Exactly solvable pieces for the SU(3) Heisenberg model on the square lattice

SU(3) spins, each with three colours, sit on the infinite square lattice. Its 2D cell has one site (A), and A(1,0) is A shifted by (1,0) cells. Each cell's two bonds are equivalent, with J = 1: A–A(1,0), A–A(0,1).
H = Σ J Pᵢⱼ counts each bond once, and Pᵢⱼ swaps two sites' colours. Bound the ground-state energy per site, e.

Decimal bounds are rounded outwards (lower ones down, upper ones up). Gaps and percentages come from the printed numbers.

Let p be the mean of ⟨P⟩ over the bonds. There are 2 bonds per site, so e = 2p. An operator inequality on a small piece, averaged over its symmetry copies, constrains p in any state. Minimizing e under such constraints gives a lower bound. A piece's sites are numbered as listed. The sum C of all swaps within a set equals Σ (column − row) over the boxes of its Young diagram, which has at most three rows, and subsets' diagrams combine by the Littlewood–Richardson rule. Diagrams are given by row lengths, in the order of the C terms.

Single bonds allow −1 ≤ p ≤ 1, so e ≥ −2, with the optimum p = −1.

Stars.
(a) On the four-arm star {A, A(1,0), A(−1,0), A(0,1), A(0,−1)}, P₁₂+P₁₃+P₁₄+P₁₅ = C(1…5) − C(2…5) has minimum −2, at [2,2,1] [2,2] (C = −2, 0) and [3,1,1] [3,1] (C = 0, 2), and next −1, at [4,1] [4] (C = 5, 6). Its four bonds give 4p ≥ −2, which the last optimum's −4 violates.
By (a), e = (1/2)(4p) ≥ −1, now at p = −1/2.

Complete multipartite pieces.
(b) On the square {A, A(1,1), A(1,0), A(0,1)} (opposite corners first), P₁₃+P₁₄+P₂₃+P₂₄ = C(1…4) − C(3,4) − C(1,2) has minimum −2, at [2,1,1] [2] [1,1] (C = −2, 1, −1) and [2,2] [2] [2] (C = 0, 1, 1), up to swapping like groups of sites, and next 0, for example at [2,1,1] [1,1] [1,1] (C = −2, −1, −1). Its four bonds give 4p ≥ −2, which the last optimum's −2 just meets.
They gain nothing, as p = −1/2 still satisfies the one inequality kept for these pieces.

Trial states give upper bounds.
A group of n sites, antisymmetrized in n colours, has P = −1 inside. Between groups of n and m sites with s colours in common, ⟨P⟩ = s/(nm).
Colour {A, A(1,0)} with 1,2 and {A(0,1)} with 3, and repeat by (1,1) and (1,−2). Then p = (−1 + 4 × 0 + 1/2)/6 = −1/12, so e ≤ −1/6 < −0.1666.
Colour {A, A(1,0), A(−1,0)} with 1,2,3, and repeat by (1,1) and (1,−2). Then p = (2 × (−1) + 4 × 1/3)/6 = −1/9, so e ≤ −2/9 < −0.2222.
Random colours have e = 2/3, and the second state gains 8/9 on that.

Each row keeps the pieces above it, except in the last column. Gaps run from the exact fractions above to the −2/9 of the second state, relative to that gain.
pieces added | inequalities kept for these pieces (the strongest for each left side) | e ≥ | gap | e ≥ from these and single bonds
single bonds | 2 | −2.0000 | 200% | −2.0000
stars | 1 | −1.0000 | 88% | −1.0000
complete multipartite pieces | 1 | −1.0000 | 88% | −1.0000
The last column also rests on:
  for complete multipartite pieces, e = (1/2)(4p) ≥ −1

So −1.0000 ≤ e ≤ −0.2222.

With unweighted pieces alone, the bound depends on the number of colours as follows:
colours | inequalities that decide | e ≥
2 | 4p ≥ −1 (four-arm star) | −1/2
3 | 4p ≥ −2 (four-arm star) | −1
4 | 4p ≥ −3 (four-arm star) | −3/2
5, 6 or 8 | p ≥ −1 (bond) | −2